The mixture A₆B₄ in a three-dimensional trap, with Gaussian forces

Six bosons A of mass 1 and four bosons B of mass 3 move in ℝ³, each with p²/2m + ½mx² (ħ = ω = 1). A pair at distance r has V = 0 for AA, V = 0.4 exp(−r²/4) for AB and V = −0.4 exp(−r²/4) for BB. E is the ground-state energy.

Bounds, including those on the pairs' levels, are rounded outwards (lower ones down, upper ones up). The gap and percentages come from the printed numbers.

The total mass is 6 + 12 = 18. Post's identity makes H − 3/2 a sum of pair terms ½wp² + ½kr² + V, with k = mm′/18 and w = (m + m′)²/(18mm′). Bazley's projection certifies their levels.
pair | number | k | w | √(wk) | first order | level ≥
AA | 15 | 1/18 | 2/9 | 0.1111 | 0.1667 + 0 | 0.1666
AB | 24 | 1/6 | 8/27 | 0.2222 | 0.3333 + 0.2598 | 0.5761
BB | 6 | 1/2 | 2/9 | 0.3333 | 0.5000 − 0.3174 | 0.1782
So E ≥ 1.5 + 15 × 0.1666 + 24 × 0.5761 + 6 × 0.1782 = 18.8946.

The internal kinetic energy of A₆ and B₄ can be reshared, since any normalized mix of pᵢ − P/N, pⱼ − P′/N′ and two species' relative momentum is conjugate to r, with P and P′ their total momenta. A share s from N bosons of total mass M gives like pairs w = 4s/M, and n unlike pairs √w = Σ√(s(N − 1)²/Mn) + √((M + M′)²/18MM′n). A gives 0.51 (was 1/3) to AA and 0.49 (was 2/3) to AB; B gives 0.16 (was 1/3) to AB and 0.84 (was 2/3) to BB (0.25 s to optimize).
pair | w, rounded down | √(wk) | first order | level ≥
AA | 0.51 × 2/3 ≥ 0.34000 | 0.13744 | 0.2062 + 0 | 0.2061
AB | [√(0.49 × 25/144) + √(0.16 × 1/32) + √(1/96)]² ≥ 0.21570 | 0.1896 | 0.2844 + 0.2748 | 0.5412
BB | 0.84 × 1/3 ≥ 0.28000 | 0.374166 | 0.5612 − 0.3093 | 0.2475
Now E ≥ 1.5 + 15 × 0.2061 + 24 × 0.5412 + 6 × 0.2475 = 19.0653.

From above take exp(−½Σar²), with a = 0.058 for AA, 0.12 for AB and 0.58 for BB. A pair has ⟨r²⟩ = (3/2)R and ⟨exp(−r²/4)⟩ = (1 + R/4)^(−3/2), where R is its resistance in a network of conductances a. Modes within A have stiffness 6 × 0.058 + 4 × 0.12 = 0.828 and within B have stiffness 6 × 0.12 + 4 × 0.58 = 3.04. Energies are rounded up.
pair | R | (3/4)a(1/m + 1/m′) | (3/4)kR | ⟨V⟩ | all such pairs
AA | 2/0.828 ≈ 2.4155 | 0.08700 | 0.10065 | 0 | 2.81475
AB | (5/6)/0.828 + (3/4)/3.04 + 1/2.880 ≈ 1.6004 | 0.12000 | 0.20005 | 0.24145 | 13.47600
BB | 2/3.04 ≈ 0.6579 | 0.29000 | 0.24672 | −0.31832 | 1.31040
With the centre of mass, E ≤ 19.1012.

So 19.0653 ≤ E ≤ 19.1012. The gap 0.0359 is 0.47% of the trial state's Σ|⟨V⟩| = 7.70, and resharing closed 83% of Post's. Gaussians of the unrounded widths overshoot the reshared levels by totals of 0.0018 for AA, 0.0333 for AB and 0.0006 for BB, leaving 0.0002 for the trial state's extra kinetic energy and rounding. Repulsion wins, as E is above the free 15.

Changing only AB gives:
V for AB | A's share to AB | Post | reshared | upper
−0.4 exp(−r²/4) | 0.77 | 6.520 | 6.590 | 6.601
0.2 exp(−r²/4) | 0.59 | 16.089 | 16.147 | 16.155
0.8 exp(−r²/4) | 0.31 | 23.704 | 24.176 | 24.523